Casimir bounds for Cu₈Ni₂ as a 10-site fragment of the face-centred cubic lattice

Sites 1, 3…8, 10 are Cu²⁺ (s = 1/2); sites 2, 9 are Ni²⁺ (s = 1). H = Σ J Sᵢ·Sⱼ over 15 bonds (model values, cm⁻¹):
J = 60 on 2–3, 8–9
J = 30 on 1–3, 1–4, 3–4, 3–6, 3–7, 4–5, 4–7, 4–8, 5–8, 6–7, 7–8, 7–10, 8–10
Bound E₀, the lowest of its 2304 energies, by splitting H into solvable pieces.

Bounds are rounded outwards (lower ones down, upper ones up). Gaps, the slack and its shares come from the printed numbers.

If H is a sum of pieces, E₀ is at least the sum of their lowest eigenvalues. S(A) sums the spins on the sites A, so S(A)² = Σ s(s+1) + 2Σ Sᵢ·Sⱼ. Two such spins of sizes a and b, coupled to c (written a ⊗ b → c), have S(A)·S(B) = [c(c+1) − a(a+1) − b(b+1)]/2. Images are under the 4 symmetries generated by (1 5)(2 9)(3 8)(6 10) and (1 6)(4 7)(5 10).

Minimizing each bond, E₀ ≥ −13×30×(1/2)×(1/2 + 1) − 2×60×(1/2)×(1 + 1) = −412.5. That would need S₃·S(1,2,4,6,7) = −4×0.75 − 1 = −4, below its minimum −2.

A star is a site with some of its neighbours. A linear program shares the couplings among stars:
  30 S₃·S(1,2,7) ≥ −30×(1/2)×(2 + 1) = −45; likewise S₃·S(2,4,6), S₈·S(4,9,10) and S₈·S(5,7,9)
  15 S₄·S(1,5,7) ≥ −15×(1/2)×(3/2 + 1) = −18.75; likewise S₇·S(4,6,10)
  15 S₄·S(1,5) ≥ −15×(1/2)×(1 + 1) = −15; likewise S₇·S(6,10)
Pairs in several pieces get their full J: 2×15 = 30 on 1–4, 4–7; 2×30 = 60 on 2–3 (and pairs equivalent by symmetry). So E₀ ≥ −4×45 − 2×18.75 − 2×15 = −247.5. No weights do better: ⟨Sᵢ·Sⱼ⟩ = −0.25 on 1–3, 3–4, 3–6, 3–7, 4–7, 4–8, 5–8, 7–8, 8–10; −0.5 on 1–4, 4–5, 6–7, 7–10; −1 on 2–3, 8–9 obeys all such inequalities at this energy. But it makes S(1,3,4)² = 2.25 + 2×(−2×0.25 − 0.5) = 0.25, below its minimum 0.75.

Adding triangles:
  7.5 S₄·S(1,5,7) ≥ −7.5×(1/2)×(3/2 + 1) = −9.375; likewise S₇·S(4,6,10)
  11.25 S(1,3,4)² ≥ 11.25×(1/2)×(3/2) = 8.4375; likewise S(3,6,7)², S(4,5,8)² and S(7,8,10)²
  7.5 S₃·S(1,2) ≥ −7.5×(1/2)×(3/2 + 1) = −9.375; likewise S₃·S(2,6), S₈·S(5,9) and S₈·S(9,10)
  3.75 S(3,4,7)² ≥ 3.75×(1/2)×(3/2) = 2.8125; likewise S(4,7,8)²
  45 S₂·S₃ ≥ −45×(1/2)×(1 + 1) = −45; likewise S₈·S₉
Pairs in several pieces get their full J: 22.5 + 7.5 = 30 on 1–3, 1–4, 3–4; 45 + 2×7.5 = 60 on 2–3; 4×7.5 = 30 on 4–7 (and pairs equivalent by symmetry). Subtract the squares' s(s+1) terms, 157.5×0.75 = 118.125. So E₀ ≥ −2×9.375 + 4×8.4375 − 4×9.375 + 2×2.8125 − 2×45 − 118.125 = −225. Bicliques such as S(1,7)·S(3,4) gain nothing.

S(A)², S(B)² and S(A)·S(B) commute, so mixed pieces are solvable too, bonded or not:
  30 S₃·S(1,2,4) + 3.75 S(1,2,4)² is least at 1/2 ⊗ 2 → 3/2: 30×(−1.5) + 3.75×6 = −22.5 [4 images]
  15 S₄·S(1,5,7) ≥ −15×(1/2)×(3/2 + 1) = −18.75; likewise S₇·S(4,6,10)
  −7.5 S₂·S(1,4) + 3.75 S(1,4)² is least at 1 ⊗ 1 → 2: −7.5×1 + 3.75×2 = 0 [4 images]
Pairs in several pieces get their full J: 7.5 − 7.5 = 0 on 1–2, 2–4; 15 + 2×7.5 = 30 on 1–4; 2×30 = 60 on 2–3; 2×15 = 30 on 4–7 (and pairs equivalent by symmetry). Subtract the squares' s(s+1) terms, 60×0.75 + 15×2 = 75. So E₀ ≥ −4×22.5 − 2×18.75 − 75 = −202.5.

Any state's mean energy bounds E₀ from above. A collinear state with 3, 4, 8 down frustrates 3–4, 4–8, 6–7, 7–10 and gives −2×30 − 9×7.5 + 4×7.5 = −97.5. In a coupled state Sᵢ acts as gᵢS(A) (projection theorem), with g = 1 at first. Joining A to B adds the energy K times the product S(A)·S(B), where K = Σ J gᵢgⱼ over the bonds between them:
  Align S(1,5,7) to 3/2: g = 1/3.
  Align S(4,6,10) to 3/2: g = 1/3.
  S₂ with S₃, 1 ⊗ 1/2 → 1/2: product (0.75 − 2 − 0.75)/2 = −1, K = 60, energy −60; g scales by (2 − 1)/0.75 = 4/3 and −1/3.
  S(2,3) with S₉, 1/2 ⊗ 1 → 1/2: product (0.75 − 0.75 − 2)/2 = −1, K = 0, energy 0; g scales by (0.75 − 1)/0.75 = −1/3 and 4/3.
  S(2,3,9) with S₈, 1/2 ⊗ 1/2 → 0: product (0 − 0.75 − 0.75)/2 = −0.75, K = 60×(4/3) = 80, energy −60.
  S(1,5,7) with S(4,6,10), 3/2 ⊗ 3/2 → 0: product (0 − 3.75 − 3.75)/2 = −3.75, K = 5×30×(1/3)×(1/3) = 50/3, energy −62.5.
So E₀ ≤ −2×60 − 62.5 = −182.5, with S = 0.

method | certified E₀ | relative gap to −191.02
15 bonds | ≥ −412.50 | 116%
+ 108 stars | ≥ −247.50 | 30%
+ 6 triangles | ≥ −225.00 | 18%
+ 5 bicliques | ≥ −225.00 | 18%
10 pieces as above | ≥ −202.50 | 6.0%
SDP, ⟨O†O⟩ ≥ 0 for O linear in the spins (16 moments, <0.1 s) | ≥ −299.52 | 57%
SDP, O quadratic (216 moments, 0.1 s) | ≥ −193.28 | 1.2%
collinear | ≤ −97.50 | 49%
coupled | ≤ −182.50 | 4.5%
diagonalization (blocks ≤ 145, <0.1 s) | −191.03 to −191.02 | 0

Uncertified ⟨Sᵢ·Sⱼ⟩, averaged over images, in the ground state (coupled state in brackets): −0.112 (0.000) on 1–3, −0.457 (−0.417) on 1–4, −0.967 (−1.000) on 2–3, −0.008 (0.000) on 3–4, −0.194 (−0.417) on 4–7. The last split's slack, −191.02 + 202.5 = 11.48, divides among its pieces by how far their means in that state (from unrounded correlations) exceed their minima:
piece | mean | minimum | share with images
30 S₃·S(1,2,4) + 3.75 S(1,2,4)² | −21.24 | −22.5 | 44%
15 S₄·S(1,5,7) | −16.6 | −18.75 | 37%
−7.5 S₂·S(1,4) + 3.75 S(1,4)² | 0.54 | 0 | 19%

Diagonalization finds S = 2 for the ground state, not the coupled state's 0. It puts other total spins, led by 0, above −190.08, so at least 0.94 cm⁻¹ higher.